A few dressed operators in place of all of T1 and T2: the valence electrons of SiN⁺ at 3.95 Å

SiN⁺, with its nuclei 3.95 Å apart along z. We keep 8 electrons in 8 localized ROHF/cc-pVDZ orbitals of the triplet, and freeze the other 12. Filled in the mean field: 1 = s(N), 2 = s(Si), 3 = πx(Si–N). Half filled: 4 = σ(Si–N), 5 = py(N). Empty: 6 = πx*(Si–N), 7 = py(Si), 8 = σ*(Si–N).

H = Σ h_pq E_pq + ½ Σ (pq|rs)(E_pq E_rs − δ_qr E_ps), where E_pq = a_p†a_q + b_p†b_q, and a and b annihilate up and down electrons. Our bounds are for this finite model, defined by these rounded integrals, with h_pq = h_qp, (pq|rs) = (qp|rs) = (rs|pq) and all others zero. Repulsion integrals under 4 were replaced by their mean field. All energies are in millihartree.
h11 = −3972, h22 = −2290, h33 = −2995, h44 = −2890, h55 = −3502, h66 = −2358, h77 = −1916, h88 = −2554, h12 = −5, h14 = 15, h18 = 74, h24 = −78, h28 = −92, h36 = 694, h48 = 716, h57 = 22
(11|11) = 687, (11|22) = 134, (11|33) = 506, (11|44) = 461, (11|55) = 673, (11|66) = 282, (11|77) = 131, (11|88) = 344, (22|22) = 436, (22|33) = 197, (22|44) = 219, (22|55) = 132, (22|66) = 315, (22|77) = 383, (22|88) = 295, (33|33) = 426, (33|44) = 364, (33|55) = 482, (33|66) = 288, (33|77) = 182, (33|88) = 302, (44|44) = 378, (44|55) = 440, (44|66) = 267, (44|77) = 200, (44|88) = 323, (55|55) = 711, (55|66) = 271, (55|77) = 129, (55|88) = 330, (66|66) = 305, (66|77) = 277, (66|88) = 281, (77|77) = 374, (77|88) = 261, (88|88) = 321
(13|13) = 96, (14|14) = 83, (15|15) = 138, (16|16) = 38, (18|18) = 52, (23|23) = 21, (24|24) = 27, (26|26) = 60, (27|27) = 82, (28|28) = 53, (34|34) = 17, (35|35) = 25, (36|36) = 158, (37|37) = 6, (38|38) = 13, (45|45) = 22, (46|46) = 11, (47|47) = 7, (48|48) = 173, (56|56) = 10, (58|58) = 14, (67|67) = 15, (68|68) = 14, (78|78) = 14
(11|14) = −11, (11|18) = −17, (11|24) = 17, (11|28) = 16, (11|36) = −237, (11|48) = −247, (11|57) = −7, (22|14) = 14, (22|18) = −4, (22|24) = −8, (22|36) = 110, (22|48) = 114, (33|14) = −6, (33|18) = −11, (33|24) = 11, (33|28) = 13, (33|36) = −148, (33|48) = −136, (33|57) = −4, (44|14) = −5, (44|18) = −7, (44|24) = 13, (44|28) = 15, (44|36) = −105, (44|48) = −121, (55|14) = −15, (55|18) = −13, (55|24) = 16, (55|28) = 15, (55|36) = −223, (55|48) = −232, (55|57) = −7, (66|14) = 5, (66|18) = −7, (66|28) = 6, (66|36) = 7, (77|14) = 13, (77|18) = −4, (77|24) = −4, (77|36) = 89, (77|48) = 93, (88|14) = 6, (88|18) = −10, (88|24) = 6, (88|28) = 9, (88|36) = −30, (88|48) = −32
(13|16) = −61, (14|18) = −65, (14|36) = 12, (14|48) = 16, (15|45) = −6, (18|36) = 4, (23|26) = 36, (24|28) = 37, (24|36) = −9, (24|48) = −7, (28|36) = −5, (28|48) = −4, (34|38) = −9, (34|46) = −6, (34|68) = 12, (35|56) = −16, (36|48) = 142, (36|57) = 4, (37|67) = 9, (38|46) = 11, (45|58) = −17, (47|78) = 10, (48|57) = 4

Can we bound the energy E of the lowest triplet to within 0.5 with a few well-chosen sums of cubic operators? The variational 2-RDM (two-electron reduced density matrix) lower bound, or bootstrap, is a semidefinite program. Its unknowns are the one- and two-body moments (expectation values), and it minimizes ⟨H⟩ under conditions that the true state meets. The moments that it finds, the minimizer, need not be those of any state. They can be taken real, and averaged over spin rotations and the changes of orbitals' signs that leave H unchanged. For an open shell, averaging over rotations makes the program smaller but the bound weaker. We start with the sum rules ⟨N⟩ = 8, ⟨E_pq N⟩ = 8⟨E_pq⟩ and ⟨S²⟩ = 2, and with ⟨O†O⟩ ≥ 0 for every O that removes two electrons (the P condition), adds two (Q) or moves one (G). The three-index conditions T1 and T2 are large, so we impose them only on a few chosen operators, such as eigenvectors of their matrices at the current minimizer. Each can give a separate inequality, or a row of a small matrix, which covers their combinations too. At each step we try further conditions, shortlist them by their results, and from that list keep the cheapest that meets the target, or else the cheapest that gains at least nine tenths as much as the best.

For orbital 1, say, α1 = a1†a1, β1 = b1†b1, α1′ = 1 − α1, n1 = E11, m1 = 2 − n1, q1 = n1 − 1, S1 is its spin, and z1 and s1 project on zero and single occupation. A configuration lists the number of electrons in each orbital. The upper bound comes from a trial state, here the lowest triplet eigenvector, at −15751.06. Its main configurations, with their weights rounded down, are 22111010 48.5%, 22101011 22.4%, 22011110 17.7%, 22001111 8.1%, 20111210 0.72%, 20111012 0.61%. Numbers are computed in floating point unless they are called proved. Proved bounds are rounded outwards. Unproved energies and gains can be off by 1 in their last digit, as we round them so that they add up. Working uses the printed numbers, an expectation value given without working uses the unrounded moments, and a 0 may be a small number rounded.

Step 1. P, Q and G give −15760.37, which leaves a gap of 9.31. We show a few of the moments, rounded, in units of 10⁻⁴. We mostly pick ones that differ a lot from the trial state's, or that a test below depends on.
moment | meaning | trial state | minimizer
q7 | excess electrons in py(Si) | −4 | −2805
s7 | py(Si) singly occupied | 9995 | 7062
z2 | s(Si) empty | 279 | 513
S2·S7 | spin correlation of s(Si) and py(Si) | 3 | 191
S3·S7 | spin correlation of πx(Si–N) and py(Si) | −3012 | −394
E84² | a pair from σ(Si–N) to σ*(Si–N) | −4 | −1574
E63E84 | electrons from πx(Si–N) to πx*(Si–N) and from σ(Si–N) to σ*(Si–N) | 1929 | −364
Against the trial state, the minimizer changes the terms of H that move no electrons by −27.5. Among the others, it saves most on moving two electrons from πx(Si–N) and σ(Si–N) to πx*(Si–N) and σ*(Si–N) (−62.0), then a pair from σ(Si–N) to σ*(Si–N) (−27.2).

Erdahl's T1 condition is ⟨O†O + OO†⟩ ≥ 0 for any sum O of products of three annihilators. The three-body terms cancel. T2 is like T1, but for products of a creator followed by two annihilators.
We count one eigenvector for each spin multiplet, and mark the quartets with a star. T1's lowest eigenvalues are −588, −578, −532, −383, −376, −306, −288, −288, −221, −204. T2's lowest eigenvalues are −1486, −1049, −1021, −938, −923, −833, −811, −775, −727, −685. The lowest eigenvector of T2 begins 0.39 a5†b5a3 + 0.31 a6†b3a3 + 0.27 a7†b5a3 + 0.26 a7†b7a3 + 0.24 a5†a6b5. These terms carry 45% of its weight, and on their own give ⟨O†O + OO†⟩ = 235, so the small terms are what makes it negative.

To find the numbered tests, we scan thousands of simple three-index inequalities at the minimizer, and pick a few that it breaks, favouring short ones with a large estimated gain.

(1) This tests a diagonal element of T2 on s(Si) and py(Si), with u = b2†a2b7, writing (u,v) for ⟨u†v + vu†⟩.
(u,u) = ⟨α2β2′β7 + α2′β2β7′⟩ = ⟨½ m2 − z2 − ⅔ S2·S7⟩ = ½(1085) − 513 − ⅔(191) ≈ −98, which is impossible. The trial state gives 10.9.

T2′ extends T2 by letting each of its two squares add its own single annihilators, on any of the same orbitals, to O. Three sets in braces give the orbitals for each of O's three factors. Eigenvectors halfway to the trial state are taken at the mean of its moments and the minimizer's.
A condition's cost is its number of Lagrange multipliers: one for an equation or inequality, and r(r + 1)/2 for each spin block with r rows, which makes 6304 for P, Q and G. Its gain is the rise in the bound when we add it and solve again.
To search for good orbitals for a type of condition, we estimate the gains of many choices, solve with up to three of the most promising, and list the best. Other candidates may just take the orbitals of a numbered test. In all we solve with 12 conditions, and list 11.
condition | cost | gain
T2 on {2}†{2}{7} | 4 | 1.12
8 lowest T1 eigenvectors as separate inequalities | 8 | 0.94
8 lowest T2 eigenvectors as separate inequalities | 8 | 0.60
16 lowest T1 eigenvectors as separate inequalities | 16 | 1.13
8 lowest T1 eigenvectors as one matrix | 36 | 0.96
8 lowest T1 eigenvectors halfway to the trial state as one matrix | 36 | 0.63
8 lowest T2 eigenvectors as one matrix | 36 | 0.66
8 lowest T2 eigenvectors halfway to the trial state as one matrix | 36 | 0.77
T1 on {2}{3,6}{2,4,8} | 65 | 0.79
16 lowest T2 eigenvectors as one matrix | 108 | 1.01
T2′ on the commutators [H, a_p] | 300 | 0.02
We keep T2 on {2}†{2}{7}, and the gap falls to 8.19.

Step 2.
moment | meaning | trial state | minimizer
s7 | py(Si) singly occupied | 9995 | 6830
z2 | s(Si) empty | 279 | 484
S3·S7 | spin correlation of πx(Si–N) and py(Si) | −3012 | 22
E62E23 | electrons from s(Si) to πx*(Si–N) and from πx(Si–N) to s(Si) | −2 | −146
E63E84 | electrons from πx(Si–N) to πx*(Si–N) and from σ(Si–N) to σ*(Si–N) | 1929 | −595

T1's lowest eigenvalues are −770, −744, −440, −359, −351, −342, −277, −273, −239, −228. T2's lowest eigenvalues are −1694, −1167, −1073, −1014, −914, −892, −880, −839, −830, −826. The lowest eigenvector of T2 begins 0.37 a5†b5a3 + 0.33 a7†b7a3 − 0.25 a3†b3a3 + 0.25 a7†b5a3 + 0.23 a5†a6b5. These terms carry 42% of its weight, and on their own give ⟨O†O + OO†⟩ = 331.

(2) This tests the amplitude for moving an electron from πx(Si–N) to πx*(Si–N) with the T2 operators u = b2†a2b6 and v = b2†a2b3.
(u,u) = ⟨α2β2′β6 + α2′β2β6′⟩ = ⟨½ m2 − z2 − ⅔ S2·S6⟩ = ½(1037) − 484 − ⅔(59) ≈ −4.8, which is already impossible
(v,v) = ⟨α2β2′β3 + α2′β2β3′⟩ = ⟨½ m2 − z2 − ⅔ S2·S3⟩ = ½(1037) − 484 − ⅔(−76) ≈ 85
(u,v) = ⟨−b6†b3α2′ + b6†b3β2′⟩ = ⟨−⅙ E63m2 + ⅓ E62E23⟩ = −⅙(272) + ⅓(−146) = −94
For O = 3u + 2v, (O,O) = 9(−4.8) + 4(85) + 12(−94) ≈ −831, which is impossible. The trial state gives 168.

We solve with 11 conditions, and list 10.
condition | cost | gain
lowest T1 eigenvector | 1 | 0.09
lowest T2 eigenvector | 1 | 0.13
(2) with any coefficients | 3 | 0.79
8 lowest T1 eigenvectors as separate inequalities | 8 | 0.92
8 lowest T2 eigenvectors as separate inequalities | 8 | 0.53
8 lowest T1 eigenvectors as one matrix | 36 | 0.92
8 lowest T1 eigenvectors halfway to the trial state as one matrix | 36 | 1.37
8 lowest T2 eigenvectors as one matrix | 36 | 0.56
T2 on {5,7}†{4,8}{4,8} | 39 | 0.42
16 lowest T2 eigenvectors as one matrix | 121 | 0.90
We keep the 8 lowest T1 eigenvectors halfway to the trial state as one matrix, and the gap falls to 6.82.

Step 3.
moment | meaning | trial state | minimizer
q7 | excess electrons in py(Si) | −4 | −3616
s7 | py(Si) singly occupied | 9995 | 6235
z2 | s(Si) empty | 279 | 467
E84² | a pair from σ(Si–N) to σ*(Si–N) | −4 | −2083
E82E24 | electrons from s(Si) to σ*(Si–N) and from σ(Si–N) to s(Si) | 13 | −148

T1's lowest eigenvalues are −457, −441, −366, −312, −282, −255, −189, −181, −180, −179. T2's lowest eigenvalues are −1280, −1249, −1142, −791, −734, −635, −626, −607*, −579, −565. The lowest eigenvector of T2 begins 0.50 a5†b5a5 − 0.38 a8†b8a5 + 0.29 a4†a5b4 + 0.28 a3†b6a5 − 0.27 a6†a5b3. These terms carry 63% of its weight, and on their own give ⟨O†O + OO†⟩ = 545.

(3) This tests the amplitude for moving an electron from σ(Si–N) to σ*(Si–N) with the T2 operators u = b2†a2b4 and v = b2†a2b8.
(u,u) = ⟨α2β2′β4 + α2′β2β4′⟩ = ⟨½ m2 − z2 − ⅔ S2·S4⟩ = ½(1001) − 467 − ⅔(31) ≈ 12.8
(v,v) = ⟨α2β2′β8 + α2′β2β8′⟩ = ⟨½ m2 − z2 − ⅔ S2·S8⟩ = ½(1001) − 467 − ⅔(82) ≈ −21.2, which is already impossible
(u,v) = ⟨−b8†b4α2′ + b8†b4β2′⟩ = ⟨−⅙ E84m2 + ⅓ E82E24⟩ = −⅙(23) + ⅓(−148) ≈ −53
For O = u + v, (O,O) = 12.8 + (−21.2) + 2(−53) ≈ −114, which is impossible. The trial state gives 50. Mixing in 114/164 ≈ 70% of the trial state would repair it, so alone it can close at most that much of the gap.

condition | cost | gain
lowest T1 eigenvector | 1 | 0.05
lowest T2 eigenvector | 1 | 0.10
(3) alone | 1 | 0.24
8 lowest T1 eigenvectors as separate inequalities | 8 | 0.21
8 lowest T2 eigenvectors as separate inequalities | 8 | 0.24
8 lowest T2 eigenvectors as one matrix | 29 | 0.25
8 lowest T1 eigenvectors as one matrix | 36 | 0.23
8 lowest T2 eigenvectors halfway to the trial state as one matrix | 36 | 0.41
T2 on {4,8}†{5}{3,5,6,7} | 126 | 0.37
8 lowest T1 eigenvectors in one matrix with those kept | 136 | 0.27
We keep the 8 lowest T2 eigenvectors halfway to the trial state as one matrix, and the gap falls to 6.41.

Step 4.
moment | meaning | trial state | minimizer
q7 | excess electrons in py(Si) | −4 | −3654
s7 | py(Si) singly occupied | 9995 | 6187
z2 | s(Si) empty | 279 | 465
E84² | a pair from σ(Si–N) to σ*(Si–N) | −4 | −2282
E62E23 | electrons from s(Si) to πx*(Si–N) and from πx(Si–N) to s(Si) | −2 | −237
Against the trial state, the minimizer changes the terms of H that move no electrons by −6.1. Among the others, it saves most on moving a pair from σ(Si–N) to σ*(Si–N) (−39.4), then two electrons from σ(Si–N) and πx*(Si–N) to πx(Si–N) and σ*(Si–N) (−33.5), then two electrons from πx(Si–N) and σ(Si–N) to πx*(Si–N) and σ*(Si–N) (−29.2).

T1's lowest eigenvalues are −372, −275, −255, −218, −196, −180, −179, −178, −173, −172. T2's lowest eigenvalues are −629, −517, −498*, −482, −461*, −459, −433, −432, −429, −419. The lowest eigenvector of T2 begins 0.56 a7†b5a5 − 0.39 b5†b7b5 − 0.33 a5†b7a5 − 0.23 a3†b5a3 − 0.21 a6†a6b5. These terms carry 67% of its weight, and on their own give ⟨O†O + OO†⟩ = 1236.

(4) This tests the amplitude for moving an electron from πx(Si–N) to πx*(Si–N) with the T2 operators u = b2†a2a3 and v = b2†a2a6.
(u,u) = ⟨α2β2′α3 + α2′β2α3′⟩ = ⟨½ m2 − z2 + ⅔ S2·S3⟩ = ½(994) − 465 + ⅔(−129) = −54, which is already impossible
(v,v) = ⟨α2β2′α6 + α2′β2α6′⟩ = ⟨½ m2 − z2 + ⅔ S2·S6⟩ = ½(994) − 465 + ⅔(57) = 70
(u,v) = ⟨−a6†a3α2′ + a6†a3β2′⟩ = ⟨⅙ E63m2 − ⅓ E62E23⟩ = ⅙(180) − ⅓(−237) = 109
For O = u − v, (O,O) = −54 + 70 − 2(109) = −202, which is impossible. The trial state gives 23.3.

We solve with 11 conditions, and list 10.
condition | cost | gain
lowest T1 eigenvector | 1 | 0.05
(4) with any coefficients | 3 | 0.06
8 lowest T1 eigenvectors as separate inequalities | 8 | 0.21
8 lowest T2 eigenvectors as separate inequalities | 8 | 0.17
8 lowest T2 eigenvectors halfway to the trial state as one matrix | 21 | 0.25
8 lowest T2 eigenvectors as one matrix | 24 | 0.18
8 lowest T1 eigenvectors as one matrix | 36 | 0.45
T2 on {2}†{2,8}{3,6} | 46 | 1.18
8 lowest T2 eigenvectors in one matrix with those kept | 108 | 0.21
8 lowest T1 eigenvectors in one matrix with those kept | 136 | 0.52
We keep T2 on {2}†{2,8}{3,6}, and the gap falls to 5.23.

Step 5.
moment | meaning | trial state | minimizer
q7 | excess electrons in py(Si) | −4 | −2062
s7 | py(Si) singly occupied | 9995 | 7858
q4q5 | excess electrons in σ(Si–N) times excess electrons in py(N) | −2 | 412
E84² | a pair from σ(Si–N) to σ*(Si–N) | −4 | −2219
E84q5 | an electron from σ(Si–N) to σ*(Si–N), times excess electrons in py(N) | −2 | 314

T1's lowest eigenvalues are −252, −196, −157, −145, −142, −138, −128, −128, −116, −93. T2's lowest eigenvalues are −422, −407, −366, −365, −303, −301, −284, −270, −262*, −261. The lowest eigenvector of T2 begins 0.34 a7†b5a5 + 0.29 b5†b8b4 + 0.28 a8†b5a4 + 0.28 a7†b4a4 − 0.24 b5†b7b5. These terms carry 41% of its weight, and on their own give ⟨O†O + OO†⟩ = 687.

(5) This tests the amplitude for moving an electron from σ(Si–N) to σ*(Si–N) with the T2 operators u = b4†a5b5, v = b8†a5b5 and w = b4†a5b7.
(u,u) = ⟨β4′α5β5 + β4α5′β5′⟩ = ⟨½ − ½ s5 − ½ q4q5⟩ = −134, which is already impossible
(v,v) = ⟨α5β5β8′ + α5′β5′β8⟩ = ⟨½ + ½ q5 − ½ s5 − ½ q5n8⟩ = 105
(w,w) = ⟨β4′α5β7 + β4α5′β7′⟩ = ⟨¼ − ¼ q4q5 − ¼ q4q7 + ¼ q5q7 + ⅓ S4·S5 − ⅓ S4·S7 − ⅓ S5·S7⟩ = 4616
(u,v) = ⟨b8†b4 − b8†b4α5 − b8†b4β5⟩ = ⟨−½ E84q5⟩ = −157
(u,w) = ⟨−b7†b5β4 + b7†b5α5⟩ = ⟨⅓ E75 − ½ E75m5 − ⅙ E75q4 + ⅙ E45E74⟩ = 455
(v,w) = ⟨b7†b8†b5b4⟩ = ⟨⅙ E74E85 − ⅙ E84E75⟩ = 611
For O = 6u + 4v − w, (O,O) = 36(−134) + 16(105) + 4616 + 48(−157) − 12(455) − 8(611) = −16412, which is impossible. The trial state gives 4441.

We solve with 11 conditions, and list 10.
condition | cost | gain
(5) with any coefficients | 6 | 0.11
8 lowest T1 eigenvectors as separate inequalities | 8 | 0.87
8 lowest T2 eigenvectors as separate inequalities | 8 | 0.15
8 lowest T1 eigenvectors as one matrix | 36 | 0.94
8 lowest T2 eigenvectors as one matrix | 36 | 0.16
8 lowest T2 eigenvectors halfway to the trial state as one matrix | 36 | 0.17
T2 on {2,4}†{2}{2,4,8} | 65 | 0.94
16 lowest T1 eigenvectors as one matrix | 121 | 1.15
8 lowest T1 eigenvectors in one matrix with those kept | 136 | 1.11
8 lowest T2 eigenvectors in one matrix with those kept | 136 | 0.21
We keep the 16 lowest T1 eigenvectors as one matrix, and the gap falls to 4.08.

Step 6.
moment | meaning | trial state | minimizer
q7 | excess electrons in py(Si) | −4 | −2766
s5 | py(N) singly occupied | 9995 | 9901
s7 | py(Si) singly occupied | 9995 | 7121
q5q7 | excess electrons in py(N) times excess electrons in py(Si) | −5 | −283
E84² | a pair from σ(Si–N) to σ*(Si–N) | −4 | −2233

T1's lowest eigenvalues are −167, −141, −129, −121, −99, −96, −81, −79, −72, −48. T2's lowest eigenvalues are −368, −299, −293*, −282, −276, −259*, −248, −225, −215, −208. The lowest eigenvector of T2 begins 0.66 a7†b3a3 + 0.33 a5†b3a3 − 0.29 a7†b5a5 − 0.26 a7†b6a3 + 0.21 a3†b5a3. These terms carry 74% of its weight, and on their own give ⟨O†O + OO†⟩ = 190.

(6) This tests a diagonal element of T1 on py(N) and py(Si), with u = a5b5a7.
(u,u) = ⟨α5β5α7 + α5′β5′α7′⟩ = ⟨½ − ½ s5 + ½ q5q7⟩ = 5000 − ½(9901) + ½(−283) = −92, which is impossible. The trial state gives 0.

We solve with 11 conditions, and list 10.
condition | cost | gain
T1 on {5}{5}{7} | 1 | 0.03
8 lowest T1 eigenvectors as separate inequalities | 8 | 0.23
8 lowest T2 eigenvectors as separate inequalities | 8 | 0.21
8 lowest T2 eigenvectors as one matrix | 24 | 0.23
8 lowest T2 eigenvectors halfway to the trial state as one matrix | 29 | 0.23
8 lowest T1 eigenvectors as one matrix | 36 | 0.29
8 lowest T1 eigenvectors halfway to the trial state as one matrix | 36 | 0.31
8 lowest T2 eigenvectors in one matrix with those kept | 108 | 0.27
T2 on {1,4}†{1}{3,4,6,8} | 172 | 0.18
8 lowest T1 eigenvectors in one matrix with those kept | 497 | 0.60
We keep the 8 lowest T1 eigenvectors in one matrix with those kept, and the gap falls to 3.48.

We stop here, at our limit of six steps.

These six additions cost 740, and fall short of the target. Leaving out each addition in turn would lose 2.63, 0.00, 0.26, 1.63, 0.00 and 0.60. For comparison, P, Q and G would leave 4.61 with all of T1 at a cost of 15792, or 0.87 with all of T2′ at a cost of 164856.

For the member of the multiplet with Sz = S, which S₊ annihilates, instead of the average over rotations, P, Q and G alone would cost 18200 and leave an energy gap of 6.73.

For the conditions that we kept, the Lagrange multipliers write H as a constant plus terms with nonnegative expectation values (a sum-of-squares certificate, too long to print). Rounding them and the trial state, checking in exact arithmetic and rounding the result outwards proves −15754.55 ≤ E ≤ −15751.05.
Evaluating the certificate in the trial state shows where the remaining gap is, rounded so as to add up: 0.66 in P, 0.74 in Q, 0.87 in G, 0.11 in T2 on {2}†{2}{7}, 0.14 in step 3's addition, 0.05 in T2 on {2}†{2,8}{3,6} and 0.91 in step 6's addition. The other conditions have under 0.01 each.